A Delsarte–Yudin test of the axes through a cyclic code of length 40 and dimension 6 over GF(3) as a ground state of 1/r² on ℝP⁷⁹

N = 729 undirected axes in ℝ⁸⁰ act as classical particles. Two at an angle θ have the distance r = sin θ. The energy E sums 1/r² over all 265356 pairs, and E₀ is its minimum. The candidate is the axes through the sequences of length 40 over GF(3) that obey the linear recurrence with characteristic polynomial z⁶ + z⁴ + z³ + 2z² + 2, with each symbol replaced by a vertex of an equilateral triangle centred at 0 and the whole vector normalized.

Bounds are rounded outwards (lower ones down, upper ones up). Unlike other decimals, differences from a bound (also as percentages) use its printed value, and shares of the slack are rounded so that they add up.

Words that differ in w places have the inner product 1 − (3/80)w. The code is linear, and listing it gives each word's partners as 300 at w = 24, 240 at w = 27, 168 at w = 30, 20 at w = 36. For axes these inner products are squared.

With t = cos²θ, a pair has f(t) = 1/(1 − t). The zonal polynomials of ℝP⁷⁹ are P₁ = (80t − 1)/79, P₂ = (2296t² − 164t + 1)/2133, P₃ = (211904t³ − 36120t² + 1260t − 5)/177039, … Decimals are calculated from unrounded values, and then rounded.
t | partners n | f | P₁ | P₂ | P₃
1/6400 | 240 | 6400/6399 | −1/80 | 2339/5120000 | −2.7135×10⁻⁵
1/100 | 300 | 100/99 | −1/395 | −19/98750 | 2.3723×10⁻⁵
1/64 | 168 | 64/63 | 1/316 | −19/40448 | 1013/26857472
49/400 | 20 | 400/351 | 44/395 | 11381/1580000 | −1.7736×10⁻⁵
So E/N = ½ Σ n f = 368.2632. The candidate's structure factors S_k = 1 + Σ n P_k are S₁ = 0, S₂ = 1.1171, S₃ = 1.0066, so it's a 1-design. Any configuration's S_k are sums of squares, and for h = Σ c_k P_k,
2E/N = 729c₀ − h(1) + Σ n (f − h) + Σ_(k≥1) c_k S_k.
A bound needs h ≤ f and c₁, c₂, … ≥ 0.

Interpolating f at its own 1/6400, 1/6400, 1/100, 1/100, 1/64, 1/64, 49/400, 49/400 gives Newton coefficients 6400/6399, 1.000313, 1.010417, 1.020623, 1.036823, 1.053281, 1.20032, 1.367886, and h = 1.012987 + 1.064935 P₁ + 1.116876 P₂ + 1.168532 P₃ + 1.2152 P₄ + 1.21806 P₅ + 1.030719 P₆ + 0.504154 P₇. It proves E₀/N ≥ 365.068, and misses the candidate by (c₂S₂ + c₃S₃ + c₄S₄ + c₅S₅ + c₆S₆ + c₇S₇)/2 ≈ 3.20.

With S₁ = 0 the 728 partners have the mean t = 649/58240, so Jensen's inequality suggests a tangent nearby. At t = 1/90, f = 90/89 and f′ = 8100/7921, so the tangent is h = 32085/31684 + (31995/31684) P₁. The slack f − h = (8100/7921)(t − 1/90)²/(1 − t) is nonnegative on [0, 1). Hence E₀/N ≥ (729c₀ − h(1))/2 = (729 × 32085/31684 − 180/89)/2, and
368.101 ≤ E₀/N ≤ 368.264.

These bounds differ by 0.163, which is 35% of the 0.464 saved over random positions. Of the slack, 9.1% comes from t = 1/6400, 0.1% from t = 1/100, 1.1% from t = 1/64 and 89.7% from t = 49/400.